Closed walks for free fermions on a graph of eight sites and 13 bonds

Each site has one fermion mode, and the number of particles is free. Enclose the lowest eigenvalue E₀ of
  (a) H = (−2c₁†c₂ − c₁†c₃ − c₁†c₄ − c₂†c₄ − 2c₂†c₅ − c₃†c₄ − c₃†c₆ − c₄†c₅ − c₄†c₆ − c₄†c₇ − c₅†c₇ − c₆†c₇ − 2c₆†c₈ + h.c.) + c₁†c₁ − c₂†c₂ + c₃†c₃ + c₄†c₄ + c₅†c₅ + c₆†c₆ + c₇†c₇ + c₈†c₈
  (b) H = (−c₁†c₂ − c₁†c₃ + c₁†c₄ + c₂†c₄ − c₂†c₅ − c₃†c₄ − c₃†c₆ + c₄†c₅ − c₄†c₆ − c₄†c₇ − c₅†c₇ − c₆†c₇ − c₆†c₈ + h.c.)
  (c) H = (c₁†c₂ − 2c₁†c₃ + c₁†c₄ + c₂†c₄ + c₂†c₅ − c₃†c₄ + c₃†c₆ + c₄†c₅ − 2c₄†c₆ − c₄†c₇ − 2c₅†c₇ + c₆†c₇ + c₆†c₈ + h.c.) − c₁†c₁ − c₂†c₂ + c₃†c₃ − c₄†c₄ − c₅†c₅ − c₆†c₆ + c₇†c₇ − c₈†c₈

Bounds, including intermediate ones, are rounded outwards (lower ones down, upper ones up). Percentages come from the rounded numbers as printed.

(a) Let T be the one-particle matrix. Filling its negative levels gives E₀ = (tr T − S)/2, with S = tr |T|. S is bounded through the traces of powers of T, which are sums over closed walks. Here tr T = 6. Applied to each site's unit vector, T, T² and T³ give
  site 1 (and 5, in another order): (1, −2, −1, −1, 0, 0, 0, 0), (7, 1, −1, 1, 5, 2, 1, 0), (5, −26, −11, −14, 1, 1, −7, −4)
  site 2: (−2, −1, 0, −1, −2, 0, 0, 0), (1, 10, 3, 4, 1, 1, 3, 0), (−26, −18, −3, −15, −26, −9, −3, −2)
  site 3 (and 7): (−1, 0, 1, −1, 0, −1, 0, 0), (−1, 3, 4, 0, 1, −1, 2, 2), (−11, −3, 6, −8, −7, −11, 2, 4)
  site 4: (−1, −1, −1, 1, −1, −1, −1, 0), (1, 4, 0, 7, 1, 0, 0, 2), (−14, −15, −8, 1, −14, −11, −8, 2)
  site 6: (0, 0, −1, −1, 0, 1, −1, −2), (2, 1, −1, 0, 2, 8, −1, −4), (1, −9, −11, −11, 1, 18, −11, −20)
  site 8: (0, 0, 0, 0, 0, −2, 0, 1), (0, 0, 2, 2, 0, −4, 2, 5), (−4, −2, 4, 2, −4, −20, 4, 13)
Their squared norms add up to tr T² = 2·7 + 10 + 2·4 + 7 + 8 + 5 = 52, tr T⁴ = 2·82 + 137 + 2·36 + 71 + 91 + 53 = 588 and tr T⁶ = 2·1085 + 2004 + 2·420 + 871 + 1170 + 641 = 7696. By Hölder's inequality, √((tr T²)³/tr T⁴) ≤ S ≤ √(n tr T²) for n sites. That is √(52³/588) ≤ S ≤ √(8·52), or 15.4638 ≤ S ≤ 20.3961.

By the rows' sums of absolute values, every level has a size x between 0 and 7. Sum over the levels a polynomial that is nonnegative there, and whose only odd power is x:
  (2x − 5)²(7 − x)(x + 12) = −4x⁴ + 411x² − 1805x + 2100, so S ≤ (−4·588 + 411·52 + 2100·8)/1805 = 7164/361 ≤ 19.8449
  (x² − 5x + 5)²(x² + 10x + 30) = x⁶ − 35x⁴ + 575x² − 1250x + 750, so S ≤ (7696 − 35·588 + 575·52 + 750·8)/1250 = 18.4128
Finally, E₀ = (6 − S)/2.

Hence −6.2064 ≤ E₀ ≤ −4.7319, a gap of 19% of the upper bound's depth below the spectrum's mean (at 3). Numerically (uncertified) E₀ ≈ −5.6403, so the upper bound has 62% of the slack.

(b) Here tr T = 0. Applied to each site's unit vector, T, T² and T³ give
  site 1 (and 5): (0, −1, −1, 1, 0, 0, 0, 0), (3, 1, −1, 0, 2, 0, −1, 0), (0, −5, −3, 8, 0, 2, −2, 0)
  site 2: (−1, 0, 0, 1, −1, 0, 0, 0), (1, 3, 0, −2, 1, −1, 0, 0), (−5, −4, 2, 6, −5, 2, 2, 1)
  site 3 (and 7): (−1, 0, 0, −1, 0, −1, 0, 0), (−1, 0, 3, 0, −1, 1, 2, 1), (−3, 2, 0, −8, −2, −6, 0, −1)
  site 4: (1, 1, −1, 0, 1, −1, −1, 0), (0, −2, 0, 6, 0, 2, 0, 1), (8, 6, −8, −4, 8, −7, −8, −2)
  site 6: (0, 0, −1, −1, 0, 0, −1, −1), (0, −1, 1, 2, 0, 4, 1, 0), (2, 2, −6, −7, 2, −4, −6, −4)
  site 8: (0, 0, 0, 0, 0, −1, 0, 0), (0, 0, 1, 1, 0, 0, 1, 1), (0, 1, −1, −2, 0, −4, −1, 0)
So tr T² = 2·3 + 3 + 2·3 + 6 + 4 + 1 = 26, tr T⁴ = 2·16 + 16 + 2·17 + 45 + 23 + 4 = 154 and tr T⁶ = 2·106 + 115 + 2·118 + 361 + 165 + 23 = 1112. By Hölder's inequality, √(26³/154) ≤ S ≤ √(8·26), or 10.6831 ≤ S ≤ 14.4223.

Now x ≤ 6:
  (x − 2)²(6 − x)(x + 10) = −x⁴ + 72x² − 256x + 240, so S ≤ (−154 + 72·26 + 240·8)/256 = 1819/128 ≤ 14.2110
  (x² − 4x + 3)²(x² + 8x + 19) = x⁶ − 23x⁴ + 235x² − 384x + 171, so S ≤ (1112 − 23·154 + 235·26 + 171·8)/384 = 631/48 ≤ 13.1459
Finally, E₀ = −S/2.

Hence −6.5730 ≤ E₀ ≤ −5.3415, a gap of 23% of the upper bound's depth below the spectrum's mean (at 0). Numerically E₀ ≈ −6.3620, so the upper bound has 83% of the slack.

(c) Here tr T = −4. Applied to each site's unit vector, T, T² and T³ give
  site 1 (and 5): (−1, 1, −2, 1, 0, 0, 0, 0), (7, −1, −1, 1, 2, −4, −1, 0), (−5, 11, −20, 17, 0, 0, −10, −4)
  site 2: (1, −1, 0, 1, 1, 0, 0, 0), (−1, 4, −3, 0, −1, −2, −3, 0), (11, −6, −3, 12, 11, −4, −3, −2)
  site 3 (and 7): (−2, 0, 1, −1, 0, 1, 0, 0), (−1, −3, 7, −4, −1, 2, 2, 1), (−20, −3, 15, −14, −10, 16, 10, 1)
  site 4: (1, 1, −1, −1, 1, −2, −1, 0), (1, 0, −4, 10, 1, 2, −4, −2), (17, 12, −14, −4, 17, −32, −14, 4)
  site 6: (0, 0, 1, −2, 0, −1, 1, 1), (−4, −2, 2, 2, −4, 8, 2, −2), (0, −4, 16, −32, 0, −10, 16, 10)
  site 8: (0, 0, 0, 0, 0, 1, 0, −1), (0, 0, 1, −2, 0, −2, 1, 2), (−4, −2, 1, 4, −4, 10, 1, −4)
So tr T² = 2·7 + 4 + 2·7 + 10 + 8 + 2 = 52, tr T⁴ = 2·73 + 40 + 2·85 + 142 + 116 + 14 = 628 and tr T⁶ = 2·951 + 460 + 2·1287 + 2170 + 1752 + 170 = 9028. By Hölder's inequality, √(52³/628) ≤ S ≤ √(8·52), or 14.9632 ≤ S ≤ 20.3961.

Now x ≤ 8:
  (2x − 5)²(8 − x)(x + 13) = −4x⁴ + 491x² − 2205x + 2600, so S ≤ (−4·628 + 491·52 + 2600·8)/2205 = 1252/63 ≤ 19.8731
  (x² − 6x + 8)²(x² + 12x + 44) = x⁶ − 48x⁴ + 1200x² − 3456x + 2816, so S ≤ (9028 − 48·628 + 1200·52 + 2816·8)/3456 ≤ 18.4642
Finally, E₀ = (−4 − S)/2.

Hence −11.2321 ≤ E₀ ≤ −9.4816, a gap of 23% of the upper bound's depth below the spectrum's mean (at −2). Numerically E₀ ≈ −10.6138, so the upper bound has 65% of the slack.